Rabi-coupled bosons on the body-centred cubic lattice at filling 1

Each site of the infinite body-centred cubic lattice holds any number of bosons a and b, with n = n_a + n_b. A site has 8 neighbours.
H = −Σ_⟨ij⟩ K_ij + Σ u_i, with K_ij = a_i†a_j + b_i†b_j + h.c. and u = 10n_a(n_a − 1) + 10n_b(n_b − 1) − 10n_a n_b − (a†b + b†a).
Bound e, the lowest energy per site at mean density ⟨n⟩ = 1.

Bounds and percentage ranges are rounded outwards (lower ends down, upper ends up). Gaps and other percentages come from the printed numbers.

Anderson's bound writes H as a sum of overlapping cluster Hamiltonians h, each at least its lowest level. A chemical potential handles the density: replacing u by v = u + 8.4n shifts e by 8.4. Each h conserves N = Σ n, so small N can be diagonalized (levels at or near the minimum are rounded down, to certified floors). For the tail of large N, h is bounded by a sum of one-site floors, since ±K_ij ≤ n_i + n_j, and minimizing over the composition, with a†b + b†a ≤ n, gives u ≥ (5/2)n² − 11n.
A bond has h = −K₁₂ + (1/8)(v₁ + v₂). On |b, b⟩, |a, b⟩, |a, a⟩, |b², 0⟩, |ab, 0⟩, |a², 0⟩ (symmetrized) it is [2.1, −(1/8)√2, 0, −2, 0, 0; −(1/8)√2, 2.1, −(1/8)√2, 0, −2, 0; 0, −(1/8)√2, 2.1, 0, 0, −2; −2, 0, 0, 4.6, −(1/8)√2, 0; 0, −2, 0, −(1/8)√2, 0.85, −(1/8)√2; 0, 0, −2, 0, −(1/8)√2, 4.6]. For N = 0…7 the lowest levels are 0, −0.075, −0.6535, −0.512, −0.649, 0.042, 0.596, 1.792. For whole n the floor is 0.3125n² − 1.325n ≥ n − 4.3 on each end, so h ≥ N − 8.6, which is at least −0.6 from N = 8 on. So e ≥ −8.4 + 4 × (−0.6535) ≥ −11.014.

Trial states bound e from above. The best Gutzwiller product of one-site states that was found has probabilities P(0), P(1), … ≈ 0.351, 0.354, 0.244, 0.046, 0.005, <0.001, … with |⟨a⟩| = 0.65 and |⟨b⟩| = 0.65. From its unrounded amplitudes, on-site energy −2.475 and hopping −6.753 give e ≤ −9.228. Products of clusters of 2 sites, holding 1/8 of the bonds, give −9.237.

In the table, a cluster's bonds first have equal weights within a class, each with its share of its ends. Then each u, n and bond gets its own weight. The chemical potential is optimized for every entry. Sectors up to the listed N are certified one by one, on symmetric states, which hold the lowest level by Perron–Frobenius. Gaps from the reweighted bounds to −9.237 are relative to T = 6.76, the size of the hopping energy in the cluster product.
clusters | sites | N ≤ | states in the largest sector | e ≥ (equal) | e ≥ (reweighted) | gap | seconds
bonds | 2 | 18 | 670 | −11.014 | −11.014 | 26% | 0.3
pairs of adjacent bonds | 3 | 13 | 4368 | −10.100 | −10.080 | 12% | 0.9
4-rings | 4, 4 | 16 | 32333 | −9.909 | −9.909 | 9.9% | 12

For the 4-rings, leaving the weights of n, of u or of the bonds unoptimized gives −9.909, −9.909 or −9.909. With all weights free, also making equivalent sites agree on every P(n) up to n = 4 adds nothing visible. Thus −9.909 ≤ e ≤ −9.237, and the Gutzwiller bound is too high by 0.13% to 11% of T.

With the hopping scaled by s, using reweighted pairs of adjacent bonds:
s | e ≥ | Gutzwiller e ≤
1/4 | −5.510 | −5.110
1/2 | −6.737 | −6.126
3/4 | −8.332 | −7.593
5/4 | −11.906 | −10.954
3/2 | −13.776 | −12.738
2 | −17.594 | −16.415
As e is concave in s, the true hopping energy at s = 1 is at least (−17.594 + 9.237)/1 = −8.357 and at most (−9.237 + 6.737)/0.5 = −5.